Kerr modes with hopping on an infinite decorated chain of three sites per cell

The a are boson annihilation operators, with no limit on the numbers n = a†a. H is the sum of h over all shifts of the site numbers by multiples of 3. Enclose the ground-state energy per cell, e₀, for
  (a) h = a₁†a₁ + a₂†a₂ + 6a₃†a₃ + a₁†²a₁² + 3a₂†²a₂² + a₃†²a₃² − (4a₁ + 4a₂ + 4a₃ + 3a₂†a₁ + 4a₃†a₁ + 3a₅†a₁ + 4a₆†a₂ + 3a₄†a₃ + h.c.)
  (b) h = a₁†a₁ + 4a₂†a₂ + 4a₃†a₃ + a₁†²a₁² + 2a₂†²a₂² + 2a₃†²a₃² − (3a₁ + 4a₂ + 3a₃ + 3a₂†a₁ + 6a₃†a₁ + 3a₅†a₁ + a₆†a₂ + 3a₄†a₃ + h.c.)
  (c) h = 4a₁†a₁ + 4a₂†a₂ + 4a₃†a₃ + a₁†²a₁² + a₂†²a₂² + a₃†²a₃² − (12a₁ + 8a₂ + 3a₂†a₁ + 6a₃†a₁ + 4a₅†a₁ + 4a₆†a₂ + 4a₄†a₃ + h.c.)
  (d) h = a₁†²a₁² + 2a₂†²a₂² + 3a₃†²a₃² − (12a₁ + 12a₂ + 12a₃ + 4a₂†a₁ + 3a₃†a₁ + 6a₅†a₁ + 4a₆†a₂ + 4a₄†a₃ + h.c.)

Bounds are rounded outwards (lower ones down, upper ones up). Percentages come from the rounded numbers as printed.

(a) With |A|² = A†A, put each term that changes the n's into a square:
  (1/2)|2a₁ − 3a₂|² = 2a₁†a₁ + (9/2)a₂†a₂ − (3a₂†a₁ + h.c.)
  (1/5)|4a₁ − 5a₃|² = (16/5)a₁†a₁ + 5a₃†a₃ − (4a₃†a₁ + h.c.)
  (1/2)|2a₁ − 3a₅|² = 2a₁†a₁ + (9/2)a₅†a₅ − (3a₅†a₁ + h.c.)
  (1/5)|5a₂ − 4a₆|² = 5a₂†a₂ + (16/5)a₆†a₆ − (4a₆†a₂ + h.c.)
  (3/20)|5a₃ − 4a₄|² = (15/4)a₃†a₃ + (12/5)a₄†a₄ − (3a₄†a₃ + h.c.)
  (2/5)|−5 + 2a₁|² = 10 + (8/5)a₁†a₁ − (4a₁ + h.c.)
  2|−2 + a₂|² = 8 + 2a₂†a₂ − (4a₂ + h.c.)
  2|−2 + a₃|² = 8 + 2a₃†a₃ − (4a₃ + h.c.)
Since a†²a² = n(n − 1), what is left, up to shifts, is −26 and a function of each whole number n:
  n₁(n₁ − 1) − (51/5)n₁ ≥ −156/5, at n₁ = 6
  3n₂(n₂ − 1) − 15n₂ ≥ −27, at n₂ = 3
  n₃(n₃ − 1) − (159/20)n₃ ≥ −99/5, at n₃ = 4
The squares are nonnegative, so adding all this gives e₀ ≥ −104.

For an upper bound, take coherent states with α = (2.4, 1.6, 2) in every cell, which replace each a and a† by its α. Then ⟨h⟩ = 5.76 + 2.56 + 6·4 + 33.1776 + 3·6.5536 + 16 − 8·2.4 − 8·1.6 − 8·2 − 6·3.84 − 8·4.8 − 6·3.84 − 8·3.2 − 6·4.8 = −85.7216.

Hence −104 ≤ e₀ ≤ −85.7216, a gap of 21% of the trial energy's depth below the vacuum (at 0).

(b) Take
  (1/2)|2a₁ − 3a₂|² = 2a₁†a₁ + (9/2)a₂†a₂ − (3a₂†a₁ + h.c.)
  |2a₁ − 3a₃|² = 4a₁†a₁ + 9a₃†a₃ − (6a₃†a₁ + h.c.)
  (1/2)|2a₁ − 3a₅|² = 2a₁†a₁ + (9/2)a₅†a₅ − (3a₅†a₁ + h.c.)
  |a₂ − a₆|² = a₂†a₂ + a₆†a₆ − (a₆†a₂ + h.c.)
  (1/2)|3a₃ − 2a₄|² = (9/2)a₃†a₃ + 2a₄†a₄ − (3a₄†a₃ + h.c.)
  (3/10)|−5 + 2a₁|² = 15/2 + (6/5)a₁†a₁ − (3a₁ + h.c.)
  2|−2 + a₂|² = 8 + 2a₂†a₂ − (4a₂ + h.c.)
  (3/2)|−2 + a₃|² = 6 + (3/2)a₃†a₃ − (3a₃ + h.c.)
What is left, up to shifts, is −43/2 and
  n₁(n₁ − 1) − (51/5)n₁ ≥ −156/5, at n₁ = 6
  2n₂(n₂ − 1) − 8n₂ ≥ −12, at n₂ = 2
  2n₃(n₃ − 1) − 12n₃ ≥ −24, at n₃ = 3
So e₀ ≥ −887/10 = −88.7.

For an upper bound, take coherent states with α = (2.4, 1.6, 1.6) in every cell. Then ⟨h⟩ = 5.76 + 4·2.56 + 4·2.56 + 33.1776 + 2·6.5536 + 2·6.5536 − 6·2.4 − 8·1.6 − 6·1.6 − 6·3.84 − 12·3.84 − 6·3.84 − 2·2.56 − 6·3.84 = −71.488.

Hence −88.7 ≤ e₀ ≤ −71.488, a gap of 24% of the trial energy's depth below the vacuum (at 0).

(c) Take
  3|a₁ − a₂|² = 3a₁†a₁ + 3a₂†a₂ − (3a₂†a₁ + h.c.)
  6|a₁ − a₃|² = 6a₁†a₁ + 6a₃†a₃ − (6a₃†a₁ + h.c.)
  4|a₁ − a₅|² = 4a₁†a₁ + 4a₅†a₅ − (4a₅†a₁ + h.c.)
  4|a₂ − a₆|² = 4a₂†a₂ + 4a₆†a₆ − (4a₆†a₂ + h.c.)
  (1/3)|4a₃ − 3a₄|² = (16/3)a₃†a₃ + 3a₄†a₄ − (4a₄†a₃ + h.c.)
  4|−3 + a₁|² = 36 + 4a₁†a₁ − (12a₁ + h.c.)
  (4/5)|−5 + 2a₂|² = 20 + (16/5)a₂†a₂ − (8a₂ + h.c.)
What is left, up to shifts, is −56 and
  n₁(n₁ − 1) − 16n₁ ≥ −72, at n₁ = 8
  n₂(n₂ − 1) − (51/5)n₂ ≥ −156/5, at n₂ = 6
  n₃(n₃ − 1) − (34/3)n₃ ≥ −38, at n₃ = 6
So e₀ ≥ −986/5 = −197.2.

For an upper bound, take coherent states with α = (2.8, 2.4, 2.4) in every cell. Then ⟨h⟩ = 4·7.84 + 4·5.76 + 4·5.76 + 61.4656 + 33.1776 + 33.1776 − 24·2.8 − 16·2.4 − 6·6.72 − 12·6.72 − 8·6.72 − 8·5.76 − 8·6.72 = −174.8992.

Hence −197.2 ≤ e₀ ≤ −174.8992, a gap of 13% of the trial energy's depth below the vacuum (at 0).

(d) Take
  (1/3)|3a₁ − 4a₂|² = 3a₁†a₁ + (16/3)a₂†a₂ − (4a₂†a₁ + h.c.)
  (1/2)|2a₁ − 3a₃|² = 2a₁†a₁ + (9/2)a₃†a₃ − (3a₃†a₁ + h.c.)
  (1/2)|3a₁ − 4a₅|² = (9/2)a₁†a₁ + 8a₅†a₅ − (6a₅†a₁ + h.c.)
  (1/3)|3a₂ − 4a₆|² = 3a₂†a₂ + (16/3)a₆†a₆ − (4a₆†a₂ + h.c.)
  (2/3)|3a₃ − 2a₄|² = 6a₃†a₃ + (8/3)a₄†a₄ − (4a₄†a₃ + h.c.)
  4|−3 + a₁|² = 36 + 4a₁†a₁ − (12a₁ + h.c.)
  (6/5)|−5 + 2a₂|² = 30 + (24/5)a₂†a₂ − (12a₂ + h.c.)
  6|−2 + a₃|² = 24 + 6a₃†a₃ − (12a₃ + h.c.)
What is left, up to shifts, is −90 and
  n₁(n₁ − 1) − (97/6)n₁ ≥ −147/2, at n₁ = 9
  2n₂(n₂ − 1) − (317/15)n₂ ≥ −334/5, at n₂ = 6
  3n₃(n₃ − 1) − (131/6)n₃ ≥ −154/3, at n₃ = 4
So e₀ ≥ −8449/30 ≥ −281.6334.

For an upper bound, take coherent states with α = (3, 2.5, 2) in every cell. Then ⟨h⟩ = 81 + 2·39.0625 + 3·16 − 24·3 − 24·2.5 − 24·2 − 8·7.5 − 6·6 − 12·7.5 − 8·5 − 8·6 = −246.875.

Hence −281.6334 ≤ e₀ ≤ −246.875, a gap of 14% of the trial energy's depth below the vacuum (at 0).